Effective mass along ∇x from the ground state's density, in a square lattice with plane group p4mm

In the infinite continuum, H = −∇² + (∇²√ρ)/√ρ has ground state √ρ, where

ρ = 1 + 0.2 C₁ + 0.4 C₂
C₁ = cos x + cos y
C₂ = cos 3x cos y + cos x cos 3y

For small k along ∇x the lowest band is φ|k|². Bound φ = m/m*, which is also a mean-field condensate's superfluid fraction at this density.

Bounds are rounded outwards (lower ones down, upper ones up). Percentages come from the printed numbers.

For periodic u, the state √ρ exp(iκ(x + u)) has energy κ²J, where J = ⟨ρ|∇(x + u)|²⟩ is a mean over the cell. The best u is exact to order κ², so φ = min J. Subdivision and a term-by-term estimate prove 0.19 ≤ ρ ≤ 2.2, so φ ≥ 0.19. By Cauchy–Schwarz, any conserved current also gives a lower bound. A uniform one gives φ ≥ 1/⟨1/ρ⟩ ≥ 0.84, and straight streamlines (Leggett) the mean of each line's harmonic mean, φ ≥ 0.87. At fixed x, ρ averages to 1 + 0.2 cos x, so the best u(x) gives the harmonic mean of that, φ ≤ 0.980.

Any u has a residual r = ∇·ρ∇(x + u), and correcting it would lower J by exactly ⟨r (−∇·ρ∇)⁻¹ r⟩. Replacing ρ there by its extremes puts the minimum between J − R/0.19 and J − R/2.2, where R = ⟨r (−∇²)⁻¹ r⟩. These 19 waves are needed, with −∇²f = tf:

wave | t | mean square
f₁ = sin x | 1 | 1/2
f₂ = sin 3x cos y | 10 | 1/4
f₃ = sin x cos 3y | 10 | 1/4
f₄ = sin x cos y | 2 | 1/4
f₅ = sin 2x | 4 | 1/2
f₆ = sin 2x cos y | 5 | 1/4
f₇ = sin x cos 2y | 5 | 1/4
f₈ = sin 2x cos 2y | 8 | 1/4
f₉ = sin 3x | 9 | 1/2
f₁₀ = sin 3x cos 2y | 13 | 1/4
f₁₁ = sin 2x cos 3y | 13 | 1/4
f₁₂ = sin 4x cos y | 17 | 1/4
f₁₃ = sin x cos 4y | 17 | 1/4
f₁₄ = sin 4x cos 2y | 20 | 1/4
f₁₅ = sin 2x cos 4y | 20 | 1/4
f₁₆ = sin 4x cos 4y | 32 | 1/4
f₁₇ = sin 6x | 36 | 1/2
f₁₈ = sin 6x cos 2y | 40 | 1/4
f₁₉ = sin 2x cos 6y | 40 | 1/4

∇x·∇C₁ = −f₁ and ∇x·∇C₂ = −3 f₂ − f₃. So u = 0 has r = −0.2 f₁ − 1.2 f₂ − 0.4 f₃ and R = 0.2²×(1/2)/1 + 1.2²×(1/4)/10 + 0.4²×(1/4)/10 ≈ 0.06000, giving 0.684 ≤ φ ≤ 0.973, which gains nothing from below. Next vary u in f₁, f₂ and f₃.

−∇·(C₁∇f₁) = f₄ + f₅
−∇·(C₂∇f₁) = f₆ + f₁₁ + 2 f₁₂
−∇·(C₁∇f₂) = (7/2) f₆ + (9/2) f₉ + (11/2) f₁₀ + (13/2) f₁₂
−∇·(C₂∇f₂) = f₈ + (5/2) f₁₄ + (5/2) f₁₅ + 4 f₁₆ + (9/2) f₁₇ + 5 f₁₈
−∇·(C₁∇f₃) = (7/2) f₇ + (11/2) f₁₁ + (13/2) f₁₃
−∇·(C₂∇f₃) = (1/2) f₅ − f₈ + (5/2) f₁₄ − (5/2) f₁₅ + 4 f₁₆ + 5 f₁₉

With coefficients c₁, c₂ and c₃, J = 1 + 0.2 c₁ + 0.6 c₂ + 0.2 c₃ + 0.5 c₁² + 2.5 c₂² + 2.5 c₃². Near its minimum, u = −0.2 f₁ − 0.12 f₂ − 0.04 f₃ has J ≈ 0.9400 and
r = 0.04 f₄ + 0.048 f₅ + 0.164 f₆ + 0.028 f₇ + 0.032 f₈ + 0.108 f₉ + 0.132 f₁₀ + 0.124 f₁₁ + 0.316 f₁₂ + 0.052 f₁₃ + 0.16 f₁₄ + 0.08 f₁₅ + 0.256 f₁₆ + 0.216 f₁₇ + 0.24 f₁₈ + 0.08 f₁₉.
Then R ≈ 0.006651 (its largest parts being 22% from f₁₂, 20% from f₆ and 9.7% from f₁₇), so 0.904 ≤ φ ≤ 0.937. The best u has the symmetry of ∇x·∇ρ, and all such waves up to a cutoff give:

symmetrized waves in u | J ≤ | φ ≥ | φ ≤ | width/(1 − φ) | time
9 with t ≤ 10 | 0.938 | 0.915 | 0.936 | 31% | 0.9 ms
20 with t ≤ 25 | 0.936 | 0.923 | 0.935 | 18% | 0.8 ms
44 with t ≤ 53 | 0.9327 | 0.9314 | 0.9325 | 1.6% | 1 ms
100 with t ≤ 125 | 0.932277 | 0.932198 | 0.932270 | 0.11% | 1 ms
221 with t ≤ 281 | 0.9322536 | 0.9322518 | 0.9322535 | 0.0025% | 3 ms

So 1.0726696 ≤ m*/m ≤ 1.0726716. Second order in ρ − 1 gives 1 − 0.06000, which is provably too high, by about 11% of 1 − φ.

Changing the modulation gives:

ρ | second order | certified φ
1 + 0.1 C₁ + 0.2 C₂ | 0.9850 | [0.9845, 0.9846]
1 + 0.4 C₂ | 0.9600 | [0.9575, 0.9576]
1 + 0.2 C₁ | 0.9800 | [0.9795, 0.9796]